Limits on short-range order in an alloy on the close-packed bilayer

The infinite close-packed bilayer consists of the integer points (x, y, z) with z = 0 or 1 and x − y ≡ z mod 3, with metric R² = x² + xy + y² + 2z². A fraction θ of the sites hold solute atoms (n = 1), and the rest host atoms (n = 0). Each symmetry class of pairs has a mean P = ⟨nᵢnⱼ⟩ and a Warren–Cowley parameter α = (P − θ²)/(θ − θ²).

class | R² | example | pairs per site
1 | 3 | (0,0,0) to (1,1,0), Δz = 0 | 3
1′ | 3 | (0,0,0) to (1,0,1), Δz = ±1 | 3/2
2 | 6 | (0,0,0) to (0,2,1) | 3/2

Bound α₂ from both sides, over all arrangements with (θ, α₁, α₁′) = (1/2, 0.4, −0.1), (1/2, 0.1, 0.25), (1/4, −0.2, −0.3), (2/5, −0.35, −0.1) or (1/3, 0.8, −0.4).

An inequality that holds in every state of a small cluster can be averaged over all the cluster's symmetry images. That makes it a linear constraint on the moments (θ, P₁, P₁′, P₂) in any configuration, periodic or not. Below, a, b, c, … are the values on a cluster's sites, in order, and brackets give the classes of their pairs. Coexisting domains of periodic structures attain any weighted mean of their moments.

For (1/2, 0.4, −0.1), P = (1 + α)/4.
On the equilateral triangle a (0,0,0), b (1,1,0), c (−1,2,0) [all pairs in class 1], the integer N = a+b+c has ⟨N⟩ = 3θ and ⟨N²⟩ = 3θ + 6P₁, so (N−1)(N−2) ≥ 0 gives L₁ = 1 − 3θ + 3P₁ ≥ 0.
P₁ = (3θ + L₁ − 1)/3 ≥ 1/6, so α₁ ≥ −1/3. Let I be solute atoms only where x + y + z ≡ 0 mod 2 (4-site cell), with moments (1/2, 1/6, 1/3, 0). Pure I attains it.
On (0,0,0), (1,1,0) [in class 1], L₂ = ⟨a(1−b)⟩ = θ − P₁ ≥ 0.
P₁ = θ − L₂ ≤ 1/2, so α₁ ≤ 1. Let II be the pure host, with moments (0, 0, 0, 0). Let III be the pure solute, with moments (1, 1, 1, 1). The mixture (1/2) II + (1/2) III attains it.

Now fix α₁ = 0.4, so that P₁ = 7/20.
On the equilateral triangle a (0,0,0), b (1,1,0), c (1,0,1) [ab in class 1; ac, bc in 1′], (a+b+c−1)(a+b+c−2) ≥ 0 gives L₃ = 1 − 3θ + P₁ + 2P₁′ ≥ 0.
P₁′ = (3θ + L₃ − 1 − P₁)/2 ≥ 3/40, so α₁′ ≥ −7/10. Let IV be solute atoms only where x + y ≡ 0 mod 2 (4-site cell), with moments (1/2, 1/6, 1/6, 1/2). Let V be solute atoms only where z ≡ 0 mod 2 (2-site cell), with moments (1/2, 1/2, 0, 0). The mixture (9/20) IV + (11/20) V attains it.
On the sites of L₃, (a+b−c)(a+b−c−1) ≥ 0 gives L₄ = θ + P₁ − 2P₁′ ≥ 0.
P₁′ = (θ + P₁ − L₄)/2 ≤ 17/40, so α₁′ ≤ 7/10. The mixture (11/40) II + (9/20) I + (11/40) III attains it.

Now fix α₁′ = −0.1, so that P₁ = 7/20 and P₁′ = 9/40.
On (0,0,0), (1,1,0), (0,2,1) [ab in 1; bc in 1′; ac in 2], (a−b+c)(a−b+c−1) ≥ 0 gives L₅ = θ − P₁ − P₁′ + P₂ ≥ 0.
P₂ = P₁ + P₁′ + L₅ − θ ≥ 3/40, so α₂ ≥ −7/10. The mixture (3/40) II + (9/20) I + (2/5) V + (3/40) III attains it.
On the sites of L₅, (b+c−a)(b+c−a−1) ≥ 0 gives L₆ = θ − P₁ + P₁′ − P₂ ≥ 0.
P₂ = θ − P₁ + P₁′ − L₆ ≤ 3/8, so α₂ ≤ 1/2. The mixture (3/20) II + (9/20) IV + (1/4) V + (3/20) III attains it. These bounds on α₂ span 60% of a lone pair's range, −1 to 1.

For (1/2, 0.1, 0.25), P = (1 + α)/4, so P₁ = 11/40 and P₁′ = 5/16.
P₂ = P₁ + P₁′ + L₅ − θ ≥ 7/80, so α₂ ≥ −13/20. The mixture (7/80) II + (27/40) I + (3/20) V + (7/80) III attains it.
On a (0,0,0), b (1,1,0), c (−1,2,0), d (1,0,1), e (0,2,1) [ab, ac, bc, de in 1; ad, bd, be, ce in 1′; ae, cd in 2], N = a+b+c−d−e has ⟨N⟩ = θ and ⟨N²⟩ = 5θ + 8P₁ − 8P₁′ − 4P₂, so N(N−1) ≥ 0 gives L₇ = θ + 2P₁ − 2P₁′ − P₂ ≥ 0.
P₂ = θ + 2P₁ − 2P₁′ − L₇ ≤ 17/40, so α₂ ≤ 7/10. Let VI be solute atoms only where y ≡ 0 mod 3 (6-site cell), with moments (1/3, 0, 1/9, 1/9). The mixture (17/160) II + (27/80) VI + (27/80) IV + (7/32) III attains it. These bounds on α₂ span 68% of a lone pair's range, −1 to 1.

For (1/4, −0.2, −0.3), P = (1 + 3α)/16, so P₁ = 1/40 and P₁′ = 1/160.
On the regular octahedron a (0,0,0), b (1,1,0), c (−1,2,0), d (1,0,1), e (−1,1,1), f (0,2,1) [ab, ac, bc, de, df, ef in 1; ad, ae, bd, bf, ce, cf in 1′; af, be, cd in 2], N = a+b+c+d+e+f has ⟨N⟩ = 6θ and ⟨N²⟩ = 6θ + 12P₁ + 12P₁′ + 6P₂, so (N−1)(N−2) ≥ 0 gives L₈ = 1 − 6θ + 6P₁ + 6P₁′ + 3P₂ ≥ 0.
P₂ = (6θ + L₈ − 1 − 6P₁ − 6P₁′)/3 ≥ 5/48, so α₂ ≥ 2/9. Let VII be solute atoms only where 3x + z ≡ 0 mod 9 (6-site cell), with moments (1/6, 0, 0, 0). Let VIII be solute atoms only where y + 2z ≡ 0 mod 4 (8-site cell), with moments (1/4, 0, 0, 1/6). Let IX be solute atoms only where x − y ≡ 1 mod 6 (4-site cell), with moments (1/4, 1/12, 0, 0). The mixture (9/160) VII + (47/80) VIII + (3/10) IX + (9/160) VI attains it.
P₂ = θ − P₁ + P₁′ − L₆ ≤ 37/160, so α₂ ≤ 9/10. Let X be solute atoms only at (0,0,0), (0,2,1), with periods (2,2,0), (−2,4,0) (8-site cell), with moments (1/4, 0, 0, 1/4). The mixture (3/40) II + (17/20) X + (3/80) IV + (3/80) V attains it. These bounds on α₂ span 51% of a lone pair's range, −1/3 to 1. They rule out α₂ = 0.

For (2/5, −0.35, −0.1), P = (4 + 6α)/25, so P₁ = 19/250 and P₁′ = 17/125.
On the sites of L₈, N = a+b+c+d+e+f has ⟨N⟩ = 6θ and ⟨N²⟩ = 6θ + 12P₁ + 12P₁′ + 6P₂, so (N−2)(N−3) ≥ 0 gives L₉ = 1 − 4θ + 2P₁ + 2P₁′ + P₂ ≥ 0.
P₂ = 4θ + L₉ − 1 − 2P₁ − 2P₁′ ≥ 22/125, so α₂ ≥ 1/15. Let XI be solute atoms only where y + 2z ≡ 0, 1 mod 4 (8-site cell), with moments (1/2, 1/6, 1/6, 1/3). The mixture (3/5) VI + (41/125) XI + (11/250) I + (7/250) V attains it.
P₂ = θ + 2P₁ − 2P₁′ − L₇ ≤ 7/25, so α₂ ≤ 1/2. The mixture (3/125) II + (27/50) VI + (54/125) IV + (1/250) III attains it. These bounds on α₂ span 26% of a lone pair's range, −2/3 to 1. They rule out α₂ = 0.

For (1/3, 0.8, −0.4), P = (1 + 2α)/9, so P₁ = 13/45 and P₁′ = 1/45.
Trivially P₂ ≥ 0, so α₂ ≥ −1/2. The mixture (11/45) II + (2/15) VII + (1/15) I + (5/9) V attains it.
P₂ = θ − P₁ + P₁′ − L₆ ≤ 1/15, so α₂ ≤ −1/5. The mixture (1/3) II + (2/15) IV + (8/15) V attains it. These bounds on α₂ span 20% of a lone pair's range, −1/2 to 1. They rule out α₂ = 0.

The searches whose results were kept took 0.02 s, with candidate clusters and inequalities already listed.